Ground-state bootstrap of a soft mode with two components

On the whole of ℝ², with ħ = 1, H = ½(p_x² + p_y²) + V and
  V = 3(x² + y²) + 0.5(x² + y²)² + 0.5(x² + y²)³.
Bound the ground energy E₀ on both sides.

Bounds, including derived ones, are rounded outwards (lower ones down, upper ones up). Widths and growth factors come from the printed numbers, and keep two significant digits.

Expanded, V = 0.5x⁶ + 1.5x⁴y² + 1.5x²y⁴ + 0.5y⁶ + 0.5x⁴ + x²y² + 0.5y⁴ + 3x² + 3y². The ground state is invariant under y → −y, x → −x and (x, y) → (y, x). The partial derivatives of V are
  V_x = 3x⁵ + 6x³y² + 3xy⁴ + 2x³ + 2xy² + 6x
  V_y = 3x⁴y + 6x²y³ + 3y⁵ + 2x²y + 2y³ + 6y
Stationarity, ⟨[H, O]⟩ = 0, gives
  O = xp_x: ⟨p_x²⟩ = 3⟨x⁶⟩ + 6⟨x⁴y²⟩ + 3⟨x²y⁴⟩ + 2⟨x⁴⟩ + 2⟨x²y²⟩ + 6⟨x²⟩
So E₀ = ⟨ε⟩, with ε = 2x⁶ + 6x⁴y² + 6x²y⁴ + 2y⁶ + 1.5x⁴ + 3x²y² + 1.5y⁴ + 6x² + 6y².

Every state has ⟨O†O⟩ ≥ 0, and the ground state also has ⟨O†[H, O]⟩ ≥ 0, as O cannot lower its energy. For O = ∂_x + W, with a polynomial W, these are ⟨P⟩ ≥ 0 and ⟨N⟩ ≥ 0, where
  P = xV_x + W² − W_x, N = ½V_xx − 2WV_x + 0.5|∇W|², and likewise in the other variables.

From below:
  O = ∂_x + 2.7x + 0.4x³ + 0.4xy²: P₁ = 3.16x⁶ + 6.32x⁴y² + 3.16x²y⁴ + 4.16x⁴ + 4.16x²y² + 12.09x² − 0.4y² − 2.7
  O = ∂_y + 2.7y + 0.4x²y + 0.4y³: P₂ = 3.16x⁴y² + 6.32x²y⁴ + 3.16y⁶ + 4.16x²y² + 4.16y⁴ − 0.4x² + 12.09y² − 2.7
  ε − 0.497P₁ − 0.497P₂ = 0.42948x⁶ + 1.28844x⁴y² + 1.28844x²y⁴ + 0.42948y⁶ − 0.56752x⁴ − 1.13504x²y² − 0.56752y⁴ + 0.19007x² + 0.19007y² + 2.6838
This equals 2.6838 + Σ vᵀGv, where the positive pivots of G's Gaussian elimination show that it is a sum of squares:
  v = (xy², x³, x), G = [0.45244, 0.41772, −0.28352; 0.41772, 0.42948, −0.28376; −0.28352, −0.28376, 0.19007], pivots ≈ 0.45, 0.044, 0.0014
  v = (y³, x²y, y), G = [0.42948, 0.418, −0.28376; 0.418, 0.453, −0.284; −0.28376, −0.284, 0.19007], pivots ≈ 0.43, 0.046, 0.0013
Hence E₀ ≥ 2.6838.

From above:
  O = ∂_x + 3x: N₃ = −18x⁶ − 36x⁴y² − 18x²y⁴ − 4.5x⁴ − 3x²y² + 1.5y⁴ − 33x² + y² + 7.5
  O = ∂_y + 3y: N₄ = −18x⁴y² − 36x²y⁴ − 18y⁶ + 1.5x⁴ − 3x²y² − 4.5y⁴ + x² − 33y² + 7.5
  −ε − 0.19N₃ − 0.19N₄ = 1.42x⁶ + 4.26x⁴y² + 4.26x²y⁴ + 1.42y⁶ − 0.93x⁴ − 1.86x²y² − 0.93y⁴ + 0.08x² + 0.08y² − 2.85
This equals −2.884 + Σ vᵀGv:
  v = (y², x², 1), G = [0.188, 0.18, −0.072; 0.18, 0.188, −0.072; −0.072, −0.072, 0.034], pivots ≈ 0.19, 0.016, 0.0058
  v = (xy², x³, x), G = [1.52, 1.365, −0.555; 1.365, 1.42, −0.559; −0.555, −0.559, 0.224], pivots ≈ 1.5, 0.19, 0.0024
  v = (y³, x²y, y), G = [1.42, 1.37, −0.559; 1.37, 1.53, −0.555; −0.559, −0.555, 0.224], pivots ≈ 1.4, 0.21, 0.0028
Hence E₀ ≤ 2.884.

Give weight 1 to x and y and weight 3 to each momentum. Both conditions, for all O up to a total weight, and stationarity, for products of two such O, form a semidefinite program in the moments. Its least and greatest ⟨H⟩ bound E₀, and its duals are checked exactly. The width between the bounds is relative to the zero-point energy, E₀ − min V ≈ 2.71.

constraints | free moments | lower | upper | width | seconds
⟨V⟩ with position moments only | 5 | 0 | none | — | 0.03
weight 3, without ⟨O†[H, O]⟩ ≥ 0 | 5 | 2.684 | none | — | 0.04
weight 3 (12 operators) | 7 | 2.684 | 2.808 | 0.046 | 0.07
weight 4 (21 operators) | 12 | 2.7060 | 2.7141 | 0.0030 | 0.1
weight 5 (33 operators) | 18 | 2.71069 | 2.71103 | 1.3×10⁻⁴ | 0.1
weight 6 (51 operators) | 24 | 2.7108124 | 2.7108212 | 3.2×10⁻⁶ | 0.3
weight 7 (75 operators) | 33 | 2.71081472 | 2.71081473 | 3.7×10⁻⁹ | 0.6

Trial states give E₀ ≤ 2.7134 (Hartree product) and E₀ ≤ 2.71081473 (44 oscillator states a variable). The bootstrap's upper bound passes the first at weight 5.

With constraints left out at weight 4, each bound's distance from the opposite end of the best interval, [2.71081472, 2.71081473], grows by the factor in brackets:

restriction | lower | upper
momenta appear in no product | 2.684 (×5.6) | 2.808 (×30)
no O above weight 3 mixes variables | 2.684 (×5.6) | 2.789 (×24)
⟨O†O⟩ only without momenta | 1.42 (×270) | 2.88 (×51)
⟨O†[H, O]⟩ ≥ 0 only to weight 3, stationarity kept | 2.684 (×5.6) | 2.7141 (×1.0)
⟨O†O⟩ only to weight 3 | 2.684 (×5.6) | 2.808 (×30)

The same constraints bound other means. The further columns are uncertified.

mean of | certified at weight 4 | a loose optimum at weight 3, without ⟨O†[H, O]⟩ ≥ 0 | Hartree product state
x² | [0.1658, 0.1675] | 0.1692 | 0.17
x²y² | [0.0259, 0.0284] | 0.029 | 0.028
x⁴ | [0.0793, 0.0830] | 0.08592 | 0.079
p_x² | [1.5018, 1.5089] | 1.48 | 1.51

The loose optimum has ⟨x⁴⟩/⟨x²⟩² = 3.00, while the true ratio is in [2.82, 3.02]. The covariance of x² and y² is in [−0.0022, 0.0010], which leaves its sign open. The harmonic approximation min V + ½Σω, with min V ≈ 0 and ω ≈ 2.45, 2.45, gives 2.45, which is provably too low.